The Hartree–Fock weight in uric acid, from energy moments

Uric acid, C₅H₄N₄O₃, has the SMILES O=c1[nH]c(=O)c2[nH]c(=O)[nH]c2[nH]1, whose order numbers its heavy atoms. It is held planar, with these (y, z) in Å: O1 (1.20, −3.24), C2 (0.63, −2.16), N3 (−0.75, −2.00), C4 (−1.53, −0.81), O5 (−2.75, −0.86), C6 (−0.69, 0.35), N7 (−1.01, 1.71), C8 (0.14, 2.48), O9 (0.27, 3.69), N10 (1.19, 1.52), C11 (0.67, 0.25), N12 (1.34, −0.95). Hydrogens lie on the outer bisectors, with N–H = 1.01 Å. Ĥ is the Coulomb Hamiltonian of 8 of its 16 valence π electrons (78 electrons in all are frozen) in 8 orbitals: π₅² π₆² π₇² π₈² of Hartree–Fock (RHF) in 6-31G, and the 4 virtual π combinations closest to the STO-3G space. Its rounded integrals define a finite-basis problem, not the continuum one. Energies are in mEh, with totals counted from E(RHF) = −633.823 Eh. The Fock levels are π₅ −499 (44% on N7), π₆ −471 (30% on N12), π₇ −446 (44% on N3), π₈ −328 (30% on C6), π₉ 145 (31% on C11), π₁₀ 200 (49% on C2), π₁₁ 249 (53% on C8) and π₁₂ 354. Percentages are uncertified weights of orbitals on atoms and, below, of vectors in excitations i → a of the RHF determinant (only the largest are listed).

ψ is the lowest of 1764 ¹A′ states (in Cs), with energy E₀. Bound w = |⟨Φ|ψ⟩|², for the RHF determinant Φ, from its Lanczos coefficients a_k (diagonal) and b_k, which encode its energy moments, and a sharp floor under the second level. Bounds are rounded outwards. Widths are taken from the printed bounds; other table entries, intermediate steps and diagnostics use unrounded values.

As exceptions, (V/D)², the share of the variance and the share of the slack come from the printed numbers.

The second ¹A′ level (81% π₈ → π₉), rounded down, is β = 239. A verified Cholesky factorization of Ĥ − β plus a rank-one term proves that only ψ lies below it (this step needs the whole matrix, and is not timed below). So w is Φ's whole weight below 239. These are the heaviest excitations in ψ, each with the norm V and mean energy D of its part of ĤΦ, and the first-order weight (V/D)² (all uncertified):
excitation | coupling V | energy D | (V/D)² | weight in ψ
π₈² → π₉² | 51 | 628 | 0.0066 | 0.0058
π₇² → π₁₀² | 49 | 1000 | 0.0024 | 0.0023
π₆ π₈ → π₁₁² | 37 | 1073 | 0.0012 | 0.0020
π₈² → π₁₁² | 39 | 952 | 0.0017 | 0.0019
π₇² → π₉ π₁₂ | 41 | 1269 | 0.0010 | 0.0019

Their V² make up 28% of the variance, b₁² = 185.15². With a₁ = 0, Cantelli's inequality gives w ≥ 239²/(239² + 185.15²) ≈ 0.624. Next, a₂ = 944.88, so the Ritz values are 472.44 ∓ √(472.44² + 185.15²) = −34.98 and 979.86. As E₀ is below the first, averaging (Ĥ − 979.86)² in Φ gives w ≤ (185.15² + 979.86²)/1014.84² ≈ 0.966 (Gauss). For the other side, the pivots of the Lanczos matrix minus β start from d₁ = −239, with d₂ = 944.88 − 239 + 185.15²/239 = 849.3. Closing the chain with a* = β + b₂²/d₂ = 239 + 333.41²/849.3 = 369.9 makes β an eigenvalue, with the levels −47.2, 239 and 1123 (Gauss–Radau) and the lowest eigenvector (1, −0.2552, 0.2039). No spectrum with these moments has less weight below β (Chebyshev–Markov–Stieltjes), so w ≥ 1/(1 + 0.2552² + 0.2039²) ≈ 0.903.

Repeating this for 8 steps (19 ms to find a_k and b_k), the lowest levels also enclose E₀ (Lehmann, Ritz). The last column uses the uncertified w = 0.95565:
k | a_k | b_k | d_k | a* | E₀ ≥ | E₀ ≤ | w ≥ | w ≤ | width/(1 − w)
1 | 0 | 185 | −239 | 96 | −143.5 | 0 | 0.624 | 1 | 8.5
2 | 945 | 333 | 849 | 370 | −47.3 | −34.9 | 0.903 | 0.966 | 1.4
3 | 1486 | 568 | 1116 | 528 | −39.5 | −37.6 | 0.946 | 0.959 | 0.29
4 | 1688 | 781 | 1160 | 765 | −38.52 | −38.09 | 0.9533 | 0.9568 | 0.079
5 | 1979 | 930 | 1214 | 952 | −38.33 | −38.20 | 0.9549 | 0.9562 | 0.029
6 | 2021 | 931 | 1069 | 1050 | −38.277 | −38.236 | 0.95541 | 0.95586 | 0.010
7 | 2182 | 1036 | 1131 | 1188 | −38.264 | −38.249 | 0.95556 | 0.95575 | 0.0043
8 | 2320 | 1053 | 1132 | 1220 | −38.2592 | −38.2539 | 0.955615 | 0.955689 | 0.0017

At k = 3, 74% of the slack is in the lower bound, whose spectrum puts 0.018 at 239. The true second level has 0.00036, and the heaviest excited levels have 0.0026 at 770 (10% π₇ π₈ → π₁₀ π₁₁), 0.0026 at 802 (7.7% π₈² → π₁₁²) and 0.0023 at 830 (7.9% π₅ π₇ → π₁₀²), uncertified. Lowering β to 100 or 17 would leave w ≥ 0.921 or 0.791. Knowing E₀ = −38.26 would give Eckart's w ≥ 239/277.26 ≈ 0.862, and Gordon's w ≤ 1/(1 + (38.26/185.15)²) ≈ 0.960, and then [0.9481, 0.9564] at k = 2, [0.9545, 0.9559] at k = 3 and [0.95539, 0.95574] at k = 4.